Bounds on ground-state correlations in the ionic Hubbard model on the orthogonal-dimer chain at n = 1

Spin-½ electrons move on an infinite one-dimensional lattice with sites A, B, C and D in each cell. Each cell's bonds, with the far end's cell offset in brackets, are of three types:
  α (sides): A–B, A–C, B–D, C–D
  β (dimers): B–C
  γ (dimers): D–A(1)
Each site has three bonds.

  H = −Σ_bonds t T_ij + Σ_sites [U d_i + ε n_i],

with T_ij = Σ_σ (c†_iσ c_jσ + h.c.), n_i = n_i↑ + n_i↓ and d_i = n_i↑ n_i↓. Here t = 1 and U = 6; ε = −3 on A and D; ε = 3 on B and C. There is n = 1 electron per site, and e is the ground-state energy per site. What can be proved about ⟨n(B0)⟩ and ⟨d(B0)⟩ and about other local means, in any ground state averaged over the translations and point symmetries of H? Sites are named by position, so B1 is site B of cell 1.

Bounds and proved ranges are rounded outwards (lower ends down, upper ends up). Percentages and ratios come from the printed numbers.

Averaging also over spin rotations changes none of the means bounded here. The state's expectation values (moments) have the given density, and obey four more kinds of constraint. Minimizing and maximizing a mean over all symmetric moments that do so is a semidefinite program, whose dual certifies the range.

Positivity: ⟨O†O⟩ ≥ 0 for every O on one bond, and for all linear combinations of the following. Operators are taken from windows: those of radius 0 to 4, counted in bonds, around the site A0 hold 1, 4, 7, 9 and 12 sites. The largest supplies c_i; b_i. That of radius 1 supplies S_i; {n_i, n_i²}; c_i c_i; c†_i c_j; c_i c_j; ñ_i c_j; S_i c_j; c†_i c_j c_j; S_i S_j; c†_i c_j c_k; S_i c_l; ñ_i c_l; S_i b_j. Here a pair i, j is a bond; a triple i, j, k is any three connected sites; l is two bonds from i; ñ_i = n_i − 1; b_iσ = (2n_i,−σ − 1)c_iσ; S is the spin. Adjoints and all spin components are included. Positivity is also imposed for all O on the sites A0 B0 C0, A0 B0 D0 and B0 D0 A1. These involve 755 moments and give e ≥ −1.1248.

Energy: a ground state lies below every trial state. Uncorrelated sites, filled at random so as to minimize just the on-site terms, have energy 0. A Hartree–Fock state with no appreciable local spins and about equal densities on equivalent sites gives e ≤ −0.9927. Matrix-product states of bond dimension 16 and 40 give e ≤ −1.1111 and −1.1117. So the moments' energy is held below −1.1117.

Stationarity: ⟨[H, O]⟩ = 0 for every number-conserving O. A search among O of low degree gave 40 independent equations with no new moments, raising the bound to −1.1237. Of five simple examples, the three most violated without stationarity follow. We write P_ij = c†_i↑ c†_i↓ c_j↓ c_j↑ + h.c., X_ij = Σ_σ (c†_iσ c_jσ + h.c.) n_i,−σ, Y_ij = Σ_σ (c†_iσ c_jσ + h.c.)(n_i,−σ − n_j,−σ)², S_ij = ½ c†_i σ c_j + h.c. (σ being the Pauli matrices) and R_kij = c†_k↑ c†_k↓ (c_i↓ c_j↑ + c_j↓ c_i↑) + h.c.
O = Σ_σ c†_iσ c_jσ − h.c., with i = B1, j = A1, gives after merging equivalent terms
  −2⟨n(A1)⟩ + 2⟨n(B1)⟩ + 5⟨T(A1,B1)⟩ − 6⟨X(A1,B1)⟩ + 6⟨X(B1,A1)⟩ − ⟨T(A1,D1)⟩ + ⟨T(B1,C1)⟩ + ⟨T(D0,B1)⟩ = 0.
From the best trial state's unrounded means these terms are about −3.0407, 0.9593, 4.3970, −4.5497, 0.8278, 0.7088, 0.8823 and −0.1848, which cancel to four decimals. Without stationarity, the moments found at the lowest and highest ⟨n(B0)⟩ make it −0.62 and 0.60.
O = Σ_σ n_i,−σ c†_iσ c_jσ − h.c., with i = A1, j = B1, gives after merging equivalent terms
  4⟨d(A1)⟩ − ⟨n(A1) n(B1)⟩ + 4⟨S(A1)·S(B1)⟩ + 2⟨P(A1,B1)⟩ − 2⟨X(A1,B1)⟩ − 3⟨X(B1,A1)⟩ + 3⟨Y(A1,B1)⟩ + ⟨X(A1,D1)⟩ − 0.5⟨n(A1) T(B1,C1)⟩ + 2⟨S(A1)·S(B1,C1)⟩ + ⟨R(A1,B1,C1)⟩ − 0.5⟨n(A1) T(D0,B1)⟩ + 2⟨S(A1)·S(D0,B1)⟩ + ⟨R(A1,D0,B1)⟩ = 0.
From the best trial state's unrounded means these terms are about 2.140, −0.639, −0.402, 0.086, −1.517, −0.414, 2.146, −0.600, −0.596, −0.402, 0.108, 0.192, −0.164 and 0.062, which cancel to three decimals. Without stationarity, the moments found at the lowest and highest ⟨n(B0)⟩ make it 0.54 and −0.52.
O = Σ_σ n_i,−σ c†_iσ c_jσ − h.c., with i = B1, j = A1, gives after merging equivalent terms
  4⟨d(B1)⟩ − ⟨n(A1) n(B1)⟩ + 4⟨S(A1)·S(B1)⟩ + 2⟨P(A1,B1)⟩ − 3⟨X(A1,B1)⟩ + 9⟨X(B1,A1)⟩ + 3⟨Y(A1,B1)⟩ + ⟨X(B1,C1)⟩ + ⟨X(B1,D0)⟩ − 0.5⟨n(B1) T(A1,C1)⟩ + 2⟨S(B1)·S(A1,C1)⟩ + ⟨R(B1,A1,C1)⟩ − 0.5⟨n(B1) T(A1,D1)⟩ + 2⟨S(B1)·S(A1,D1)⟩ + ⟨R(B1,A1,D1)⟩ = 0.
Without stationarity, the moments found at the lowest and highest ⟨n(B0)⟩ make it −0.08 and 0.14.

Stability: the state is a ground state of H − μN for some chemical potential μ, so ⟨O†[H − μN, O]⟩ ≥ 0. This is imposed for linear combinations of one-site operators from the window of radius 1. Since μ is unknown, they have to conserve N. For Hermitian O it is the sum rule ⟨[O, [H, O]]⟩ ≥ 0:
  O = d(B0) gives 2⟨X(B0,A0)⟩ + ⟨X(B0,C0)⟩ ≥ 0;
  O = n(B0) gives 2⟨T(A0,B0)⟩ + ⟨T(B0,C0)⟩ ≥ 0.

The table has the proved ranges as constraints are added, and then as some are weakened again.
constraints | ⟨n(B0)⟩ | ⟨d(B0)⟩ | seconds
single bonds and energy | 0.132 to 1.158 | 0.0000 to 0.3059 | 0.1
positivity and energy | 0.422 to 0.571 | 0.0084 to 0.0359 | 6
+ stationarity | 0.469 to 0.523 | 0.0178 to 0.0245 | 6
+ stability | 0.469 to 0.523 | 0.0178 to 0.0245 | 6
all four, with the mean-field ceiling −0.9927 | 0.429 to 0.640 | 0.0115 to 0.0589 | 6
no energy ceiling | 0.316 to 1.414 | 0.0000 to 0.6159 | 5
no energy ceiling and no stability | 0.295 to 1.968 | 0.0000 to 0.9680 | 5
For ⟨n(B0)⟩, stationarity narrows the range by 64%. With no ceiling it is 20 times as wide, and there stability cuts 34% of the range. For ⟨d(B0)⟩, stationarity narrows the range by 76%. With no ceiling it is 92 times as wide, and there stability cuts 36% of the range.

With all constraints, the proved ranges are these, beside uncertified values.
mean | bonds apart | proved range | best trial state | mean field
⟨n(B0)⟩ | 0 | 0.469 to 0.523 | 0.480 | 0.385
⟨n(A0)⟩ | 0 | 1.477 to 1.531 | 1.520 | 1.615
⟨d(B0)⟩ | 0 | 0.0178 to 0.0245 | 0.0193 | 0.0371
⟨d(A0)⟩ | 0 | 0.493 to 0.546 | 0.535 | 0.652
⟨T(A0,B0)⟩ | 1 | 0.820 to 0.894 | 0.879 | 0.930
⟨T(D0,A1)⟩ | 1 | 0.399 to 0.674 | 0.454 | 0.373
⟨T(B0,C0)⟩ | 1 | 0.812 to 0.944 | 0.882 | 0.771
⟨T(D0,B1)⟩ | 2 | −0.315 to −0.143 | −0.185 | −0.204
⟨S(A0)·S(B0)⟩ | 1 | −0.115 to −0.083 | −0.100 | −0.081
⟨S(D0)·S(A1)⟩ | 1 | −0.089 to 0.015 | −0.020 | −0.013
⟨S(B0)·S(C0)⟩ | 1 | −0.156 to −0.085 | −0.113 | −0.056
⟨n(A0) n(B0)⟩ | 1 | 0.625 to 0.690 | 0.639 | 0.514
⟨n(B0) n(C0)⟩ | 1 | 0.127 to 0.214 | 0.151 | 0.074
⟨n(D0) n(A1)⟩ | 1 | 2.119 to 2.334 | 2.282 | 2.590
⟨P(D0,A1)⟩ | 1 | −0.004 to 0.026 | 0.009 | 0.017
⟨P(A0,B0)⟩ | 1 | 0.0382 to 0.0462 | 0.0432 | 0.1080

The sign of the spin correlation is antiferromagnetic for ⟨S(A0)·S(B0)⟩ and ⟨S(B0)·S(C0)⟩, and left open for ⟨S(D0)·S(A1)⟩. The ranges prove, for instance, ⟨n(A0)⟩ > ⟨n(B0)⟩, ⟨d(A0)⟩ > ⟨d(B0)⟩, ⟨T(A0,B0)⟩ > ⟨T(D0,A1)⟩ and ⟨T(B0,C0)⟩ > ⟨T(D0,A1)⟩. They exclude the mean-field value of 13 of these means. The energy itself is known to 1.1% of the 1.1117 gained over the uncorrelated sites: −1.1237 ≤ e ≤ −1.1117.